A lower bound worked in full for diazomethane (H₂CNN) with C–H at 1.3 Å, (4e, 4o)

The model geometry is planar C2v, with these bond lengths in Å: C–N1 1.29; N1–N2 1.14; each C–H 1.08. Angles: C–N1–N2 180°, H1–C–N1 118°. From there C–H1 and C–H2 are set to 1.3 Å, the pieces moving rigidly. H is the Coulomb Hamiltonian of 4 electrons in the 4 natural orbitals of a ¹A₁ CASSCF/def2-SVP solution, with 9 inner orbitals (6 a₁, 2 b₁, 1 b₂) kept full.

Orbitals (C2v labels; main atomic weights):
1 (a₁): σ(C–H); H 1s 41%, C 2s 36%
2 (b₂): σ(C–H); C 2p 51%, H 1s 47%
3 (a₁): σ*(C–H); H 1s 57%, C 2s 30%
4 (b₂): σ*(C–H); H 1s 52%, C 2p 43%

With E_pq = Σ_σ a†_pσ a_qσ, and leaving out the constant energy of the nuclei and inner orbitals, H = Σ h_pq E_pq + ½ Σ (pq|rs)(E_pq E_rs − δ_qr E_ps). The integrals below, rounded to whole millihartrees (mEh), define this finite model, whose lower bounds say nothing about the continuum. Those not related to them by permutation symmetry are zero.
h₁₁ = −2060, h₂₂ = −1829, h₃₃ = −1359, h₄₄ = −1272, h₁₃ = −219, h₂₄ = 171
(11|11) = 535, (22|22) = 471, (33|33) = 529, (44|44) = 551, (11|22) = 478, (11|33) = 514, (11|44) = 499, (22|33) = 472, (22|44) = 489, (33|44) = 509
(12|12) = 135, (13|13) = 116, (14|14) = 52, (23|23) = 78, (24|24) = 116, (34|34) = 140
(11|13) = 86, (11|24) = −58, (12|14) = 13, (12|23) = −56, (12|34) = −127, (13|22) = 36, (13|24) = −98, (13|33) = 59, (13|44) = 67, (14|23) = −57, (14|34) = −24, (22|24) = −44, (23|34) = 67, (24|33) = −29, (24|44) = −80

Enclose its lowest singlet energy E by a trial state and a certificate short enough to check.

Energy bounds are rounded outwards (lower ones down, upper ones up), and floors on eigenvalues and the certificate's constant are rounded down. Gaps come from the printed energies.

The determinant Φ with occupations |2200⟩ has E₀ = 2h₁₁ + 2h₂₂ + (11|11) + (22|22) + 4(11|22) − 2(12|12) = −5130. These orthogonal functions have its spin:
E₃₁E₄₂Φ, with squared norm 4 and coupling to Φ 4(13|24) − 2(14|23) = −278
E₄₂²Φ/2, with coupling to Φ (24|24) = 116, lies −2h₂₂ + 2h₄₄ − (22|22) + (44|44) − 4(11|22) + 4(11|44) + 2(12|12) − 2(14|14) = 1444 above it
E₃₁²Φ/2, with coupling to Φ (13|13) = 116
E₃₂²Φ/2, with coupling to Φ (23|23) = 78
E₄₁²Φ/2, with coupling to Φ (14|14) = 52
On Φ and these, H − E₀ has the lower triangle [0; −278, 6402; 116, −138, 1444; 116, −138, 0, 1486; 78, 368, 140, 135, 1180; 52, 368, 135, 140, 0, 1674]. The coefficients 1, 0.05, −0.07, −0.06, −0.06, −0.03 give E ≤ −5130 − 34.5542/1.023 ≤ −5163.77. Full CI, which is numerically exact, gives E ≤ −5175.282, so the correlation energy E₀ − E is 45.282 mEh.

On 4 electrons, H is a sum over pairs of K = (h + h′)/3 + v, where h and h′ act on the pair's two electrons and v is their repulsion. A singlet has on average 3 singlet and 3 triplet pairs. Each costs at least K's lowest eigenvalue for its spin (the D condition). The normalized pair 11 has 2×(−2060)/3 + 535 = −838.3, and 12 has (−2060 − 1829)/3 + 478 ± 135. Here are K's blocks, as rounded lower triangles, each with a floor on its eigenvalues that was proved by exact elimination.
Singlet 11, 13, 22, 24, 33, 44: [−838.3; 18.4, −509.7; 135.0, −79.2, −748.3; 18.4, −184.0, 18.4, −428.7; 116.0, −19.8, 78.0, 94.8, −377.0; 52.0, −33.9, 116.0, −32.5, 140.0, −297.0] ≥ −951.3
Singlet 12, 14, 23, 34: [−683.3; 12.0, −559.7; −93.0, −225.0, −512.7; −155.0, −30.0, 95.0, −228.0] ≥ −794.6
Triplet 12, 14, 23, 34: [−953.3; −14.0, −663.7; −19.0, −29.0, −668.7; −41.0, 18.0, 39.0, −508.0] ≥ −958.6
Triplet 13, 24: [−741.7; −70.0, −660.7] ≥ −782.1
So E ≥ −3×951.3 − 3×958.6 = −5729.7, a gap of 1224% of the correlation energy.

Holes give the Q condition. The full shell has the Fock elements F₁₁ = −2060 + 535 + 2×478 − 135 + 2×514 − 116 + 2×499 − 52 = 1154, F₂₂ = −1829 + 471 + 2×478 − 135 + 2×472 − 78 + 2×489 − 116 = 1191, F₃₃ = −1359 + 529 + 2×514 − 116 + 2×472 − 78 + 2×509 − 140 = 1826, F₄₄ = −1272 + 551 + 2×499 − 52 + 2×489 − 116 + 2×509 − 140 = 1965, F₁₃ = 212 and F₂₄ = −207, and the energy tr(h + F) = −384. Its 4 holes have −F for h and the same repulsion, and form 3 singlet and 3 triplet pairs.
Singlet 11, 13, 22, 24, 33, 44: [−234.3; 21.7, −363.3; 135.0, −79.2, −323.0; 18.4, −184.0, 35.4, −447.0; 116.0, −16.5, 78.0, 94.8, −688.3; 52.0, −33.9, 116.0, −15.6, 140.0, −759.0] ≥ −889.4
Singlet 12, 14, 23, 34: [−168.7; 24.0, −488.7; −90.7, −225.0, −455.7; −155.0, −27.7, 107.0, −614.7] ≥ −729.8
Triplet 12, 14, 23, 34: [−438.7; −2.0, −592.7; −21.3, −29.0, −611.7; −41.0, 20.3, 27.0, −894.7] ≥ −902.2
Triplet 13, 24: [−595.3; −70.0, −679.0] ≥ −718.8
So E ≥ −384 − 3×889.4 − 3×902.2 = −5758.8, a gap of 1289%.

Subtracting squares first does better. Let γ_pq = ⟨E_pq⟩ and Γ_pq,rs = Σ_στ ⟨a†_pσ a†_qτ a_sτ a_rσ⟩ = Γ_qp,sr = Γ_rs,pq in a real state, so that ⟨H⟩ = Σ h_pq γ_pq + ½ Σ (pr|qs) Γ_pq,rs. ‖B‖² is ⟨B†B⟩ summed over any spin components, P†_pq = a†_p↑a†_q↓ + a†_q↑a†_p↓ (one term if p = q), and T†_pq creates a normalized triplet pair.
s₁ = ‖P†₁₂ − 0.39P†₂₃ + 0.11P†₁₄ − 0.11P†₃₄‖² = 2.3526 − 1.0121γ₁₁ − 1.1521γ₂₂ − 0.1642γ₃₃ − 0.0242γ₄₄ + 0.8042γ₁₃ − 0.3058γ₂₄ + Γ₁₂,₁₂ + Γ₁₂,₂₁ + 0.0121Γ₁₄,₁₄ + 0.0121Γ₁₄,₄₁ + 0.1521Γ₂₃,₂₃ + 0.1521Γ₂₃,₃₂ + 0.0121Γ₃₄,₃₄ + 0.0121Γ₃₄,₄₃ + 0.22Γ₁₂,₁₄ − 0.78Γ₁₂,₂₃ − 0.78Γ₁₂,₃₂ − 0.22Γ₁₂,₃₄ + 0.22Γ₁₂,₄₁ − 0.22Γ₁₂,₄₃ − 0.0858Γ₁₄,₂₃ − 0.0858Γ₁₄,₃₂ − 0.0242Γ₁₄,₃₄ − 0.0242Γ₁₄,₄₃ + 0.0858Γ₂₃,₃₄ + 0.0858Γ₂₃,₄₃
s₂ = ‖P†₁₁ + 0.93P†₂₂ + 0.16P†₃₃ + 0.12P†₄₄‖² = 1.9049 − γ₁₁ − 0.8649γ₂₂ − 0.0256γ₃₃ − 0.0144γ₄₄ + 0.5Γ₁₁,₁₁ + 0.43245Γ₂₂,₂₂ + 0.0128Γ₃₃,₃₃ + 0.0072Γ₄₄,₄₄ + 0.93Γ₁₁,₂₂ + 0.16Γ₁₁,₃₃ + 0.12Γ₁₁,₄₄ + 0.1488Γ₂₂,₃₃ + 0.1116Γ₂₂,₄₄ + 0.0192Γ₃₃,₄₄
s₃ = ‖T†₁₃ − 0.71T†₂₄‖² = 4.5123 − 1.5γ₁₁ − 0.75615γ₂₂ − 1.5γ₃₃ − 0.75615γ₄₄ + 0.5Γ₁₃,₁₃ − 0.5Γ₁₃,₃₁ + 0.25205Γ₂₄,₂₄ − 0.25205Γ₂₄,₄₂ − 0.71Γ₁₃,₂₄ + 0.71Γ₁₃,₄₂
s₄ = ‖E₁₃ − 0.93E₂₄ + 0.17E₃₁ − 0.16E₄₂‖² = 0.0289γ₁₁ + 0.0256γ₂₂ + γ₃₃ + 0.8649γ₄₄ + 1.0289Γ₁₃,₃₁ + 0.8905Γ₂₄,₄₂ + 0.34Γ₁₁,₃₃ − 0.6362Γ₁₂,₃₄ − 1.9144Γ₁₄,₃₂ + 0.2976Γ₂₂,₄₄
s₅ = ‖P†₂₂ − 0.46P†₁₃ + 0.23P†₂₄ + 0.11P†₄₄‖² = 1.5411 − 0.2116γ₁₁ − 1.0529γ₂₂ − 0.2116γ₃₃ − 0.065γ₄₄ − 0.5106γ₂₄ + 0.2116Γ₁₃,₁₃ + 0.2116Γ₁₃,₃₁ + 0.5Γ₂₂,₂₂ + 0.0529Γ₂₄,₂₄ + 0.0529Γ₂₄,₄₂ + 0.00605Γ₄₄,₄₄ − 0.92Γ₁₃,₂₂ − 0.2116Γ₁₃,₂₄ − 0.2116Γ₁₃,₄₂ − 0.1012Γ₁₃,₄₄ + 0.46Γ₂₂,₂₄ + 0.11Γ₂₂,₄₄ + 0.0506Γ₂₄,₄₄
s₆ = ‖E₂₃ − 0.86E₁₄ + 0.1E₃₂ − 0.06E₄₁‖² = 0.0036γ₁₁ + 0.01γ₂₂ + γ₃₃ + 0.7396γ₄₄ + 0.7432Γ₁₄,₄₁ + 1.01Γ₂₃,₃₂ + 0.1032Γ₁₁,₄₄ − 0.292Γ₁₂,₄₃ − 1.732Γ₁₃,₄₂ + 0.2Γ₂₂,₃₃
s₇ = ‖P†₂₃ + 0.42P†₁₂ − 0.39P†₁₄ − 0.05P†₃₄‖² = 2.662 − 0.3285γ₁₁ − 1.1764γ₂₂ − 1.0025γ₃₃ − 0.1546γ₄₄ − 0.879γ₁₃ + 0.4276γ₂₄ + 0.1764Γ₁₂,₁₂ + 0.1764Γ₁₂,₂₁ + 0.1521Γ₁₄,₁₄ + 0.1521Γ₁₄,₄₁ + Γ₂₃,₂₃ + Γ₂₃,₃₂ + 0.0025Γ₃₄,₃₄ + 0.0025Γ₃₄,₄₃ − 0.3276Γ₁₂,₁₄ + 0.84Γ₁₂,₂₃ + 0.84Γ₁₂,₃₂ − 0.042Γ₁₂,₃₄ − 0.3276Γ₁₂,₄₁ − 0.042Γ₁₂,₄₃ − 0.78Γ₁₄,₂₃ − 0.78Γ₁₄,₃₂ + 0.039Γ₁₄,₃₄ + 0.039Γ₁₄,₄₃ − 0.1Γ₂₃,₃₄ − 0.1Γ₂₃,₄₃
s₈ = ‖E₁₄ − 0.49E₃₄ + 0.11E₂₁‖² = 0.0121γ₁₁ + 1.2401γ₄₄ + 0.0121Γ₁₂,₂₁ + Γ₁₄,₄₁ + 0.2401Γ₃₄,₄₃ + 0.22Γ₁₁,₂₄ − 0.1078Γ₁₃,₂₄ − 0.98Γ₁₄,₄₃
s₉ = ‖P†₁₃ + 0.85P†₂₄ + 0.26P†₂₂ + 0.03P†₄₄‖² = 3.5135 − γ₁₁ − 0.7901γ₂₂ − γ₃₃ − 0.7234γ₄₄ − 0.493γ₂₄ + Γ₁₃,₁₃ + Γ₁₃,₃₁ + 0.0338Γ₂₂,₂₂ + 0.7225Γ₂₄,₂₄ + 0.7225Γ₂₄,₄₂ + 0.00045Γ₄₄,₄₄ + 0.52Γ₁₃,₂₂ + 1.7Γ₁₃,₂₄ + 1.7Γ₁₃,₄₂ + 0.06Γ₁₃,₄₄ + 0.442Γ₂₂,₂₄ + 0.0078Γ₂₂,₄₄ + 0.051Γ₂₄,₄₄

In ⟨H⟩ − 146s₁ − 142s₂ − 138.7s₃ − 198.7s₄ − 116s₅ − 156.1s₆ − 20s₇ − 44.9s₈ − 3s₉, these coefficients change:
constant: −2.3526×146 − 1.9049×142 − 4.5123×138.7 − 1.5411×116 − 2.662×20 − 3.5135×3 ≥ −1482.38
γ₁₁: −2060 + 1.0121×146 + 142 + 1.5×138.7 − 0.0289×198.7 + 0.2116×116 − 0.0036×156.1 + 0.3285×20 − 0.0121×44.9 + 3 ≈ −1534.92
γ₂₂: −1829 + 1.1521×146 + 0.8649×142 + 0.75615×138.7 − 0.0256×198.7 + 1.0529×116 − 0.01×156.1 + 1.1764×20 + 0.7901×3 ≈ −1291.71
γ₃₃: −1359 + 0.1642×146 + 0.0256×142 + 1.5×138.7 − 198.7 + 0.2116×116 − 156.1 + 1.0025×20 + 3 ≈ −1430.55
γ₄₄: −1272 + 0.0242×146 + 0.0144×142 + 0.75615×138.7 − 0.8649×198.7 + 0.065×116 − 0.7396×156.1 + 0.1546×20 − 1.2401×44.9 + 0.7234×3 ≈ −1491.73
γ₁₃: −438 − 0.8042×146 + 0.879×20 ≈ −537.83
γ₂₄: 342 + 0.3058×146 + 0.5106×116 − 0.4276×20 + 0.493×3 ≈ 438.8
Γ₁₁,₁₁: 267.5 − 0.5×142 = 196.5
Γ₁₂,₁₂: 478 − 146 − 0.1764×20 ≈ 328.47
Γ₁₂,₂₁: 135 − 146 − 0.1764×20 − 0.0121×44.9 ≈ −15.07
Γ₁₃,₁₃: 514 − 0.5×138.7 − 0.2116×116 − 3 ≈ 417.1
Γ₁₃,₃₁: 116 + 0.5×138.7 − 1.0289×198.7 − 0.2116×116 − 3 ≈ −46.64
Γ₁₄,₁₄: 499 − 0.0121×146 − 0.1521×20 ≈ 494.19
Γ₁₄,₄₁: 52 − 0.0121×146 − 0.7432×156.1 − 0.1521×20 − 44.9 ≈ −113.72
Γ₂₂,₂₂: 235.5 − 0.43245×142 − 0.5×116 − 0.0338×3 ≈ 115.99
Γ₂₃,₂₃: 472 − 0.1521×146 − 20 ≈ 429.79
Γ₂₃,₃₂: 78 − 0.1521×146 − 1.01×156.1 − 20 ≈ −121.87
Γ₂₄,₂₄: 489 − 0.25205×138.7 − 0.0529×116 − 0.7225×3 ≈ 445.74
Γ₂₄,₄₂: 116 + 0.25205×138.7 − 0.8905×198.7 − 0.0529×116 − 0.7225×3 ≈ −34.29
Γ₃₃,₃₃: 264.5 − 0.0128×142 ≈ 262.68
Γ₃₄,₃₄: 509 − 0.0121×146 − 0.0025×20 ≈ 507.18
Γ₃₄,₄₃: 140 − 0.0121×146 − 0.0025×20 − 0.2401×44.9 ≈ 127.4
Γ₄₄,₄₄: 275.5 − 0.0072×142 − 0.00605×116 − 0.00045×3 ≈ 273.77
Γ₁₁,₂₂: 135 − 0.93×142 = 2.94
Γ₁₁,₂₄: 26 − 0.22×44.9 ≈ 16.12
Γ₁₁,₃₃: 116 − 0.16×142 − 0.34×198.7 ≈ 25.72
Γ₁₁,₄₄: 52 − 0.12×142 − 0.1032×156.1 ≈ 18.85
Γ₁₂,₁₄: −116 − 0.22×146 + 0.3276×20 ≈ −141.57
Γ₁₂,₂₃: −112 + 0.78×146 − 0.84×20 = −14.92
Γ₁₂,₃₂: 72 + 0.78×146 − 0.84×20 = 169.08
Γ₁₂,₃₄: −196 + 0.22×146 + 0.6362×198.7 + 0.042×20 ≈ −36.63
Γ₁₂,₄₁: 26 − 0.22×146 + 0.3276×20 ≈ 0.43
Γ₁₂,₄₃: −114 + 0.22×146 + 0.292×156.1 + 0.042×20 ≈ −35.46
Γ₁₃,₂₂: −112 + 0.92×116 − 0.52×3 = −6.84
Γ₁₃,₂₄: −254 + 0.71×138.7 + 0.2116×116 + 0.1078×44.9 − 1.7×3 ≈ −131.24
Γ₁₃,₄₂: −114 − 0.71×138.7 + 0.2116×116 + 1.732×156.1 − 1.7×3 ≈ 77.33
Γ₁₃,₄₄: −48 + 0.1012×116 − 0.06×3 ≈ −36.44
Γ₁₄,₂₃: −254 + 0.0858×146 + 0.78×20 ≈ −225.87
Γ₁₄,₃₂: −196 + 0.0858×146 + 1.9144×198.7 + 0.78×20 ≈ 212.52
Γ₁₄,₃₄: 134 + 0.0242×146 − 0.039×20 ≈ 136.75
Γ₁₄,₄₃: −48 + 0.0242×146 − 0.039×20 + 0.98×44.9 ≈ −1.24
Γ₂₂,₂₄: −88 − 0.46×116 − 0.442×3 ≈ −142.69
Γ₂₂,₃₃: 78 − 0.1488×142 − 0.2×156.1 ≈ 25.65
Γ₂₂,₄₄: 116 − 0.1116×142 − 0.2976×198.7 − 0.11×116 − 0.0078×3 ≈ 28.24
Γ₂₃,₃₄: 134 − 0.0858×146 + 0.1×20 ≈ 123.47
Γ₂₃,₄₃: −58 − 0.0858×146 + 0.1×20 ≈ −68.53
Γ₂₄,₄₄: −160 − 0.0506×116 − 0.051×3 ≈ −166.02
Γ₃₃,₄₄: 140 − 0.0192×142 ≈ 137.27
Sharing each, unrounded, among its equal moments gives new integrals, and a new K.
Singlet 11, 13, 22, 24, 33, 44: [−630.28; −5.15, −618.02; 2.94, −4.84, −629.16; 11.40, −26.95, 2.53, −516.36; 25.72, −43.33, 25.65, 94.75, −428.33; 18.85, −25.77, 28.24, −13.97, 137.27, −446.94] ≥ −634.11
Singlet 12, 14, 23, 34: [−628.81; 2.57, −628.41; −12.56, −6.68, −599.49; −36.04, −21.88, 100.61, −339.51] ≥ −634.08
Triplet 12, 14, 23, 34: [−598.67; 2.13, −400.97; −2.36, −219.20, −355.76; −0.58, −20.64, 22.87, −594.31] ≥ −598.75
Triplet 13, 24: [−524.74; −104.29, −447.79] ≥ −597.43
So E ≥ −1482.38 − 3×634.11 − 3×598.75 = −5180.96, a gap of 13%, and with the short trial state −5180.96 ≤ E ≤ −5163.77.

What each square buys, with the weights optimized afresh each time:
square | E ≥ with those up to it | E ≥ with all but it
s₁ | −5489 | −5462
s₂ | −5335.0 | −5433
s₃ | −5254.0 | −5233.9
s₄ | −5224.1 | −5229.8
s₅ | −5193.7 | −5222.9
s₆ | −5188.5 | −5191.0
s₇ | −5183.5 | −5185.7
s₈ | −5179.4 | −5183.5
s₉ | −5179.2 | −5179.4

A semidefinite program over all squares of aa, a†a† and a†a (DQG) certifies −5175.879 (a gap of 1.3%, in 0.02 s). Adding T1 and T2′, the sums of two squares of cubic operators whose three-electron terms cancel, gives −5175.283 (exact but for rounding).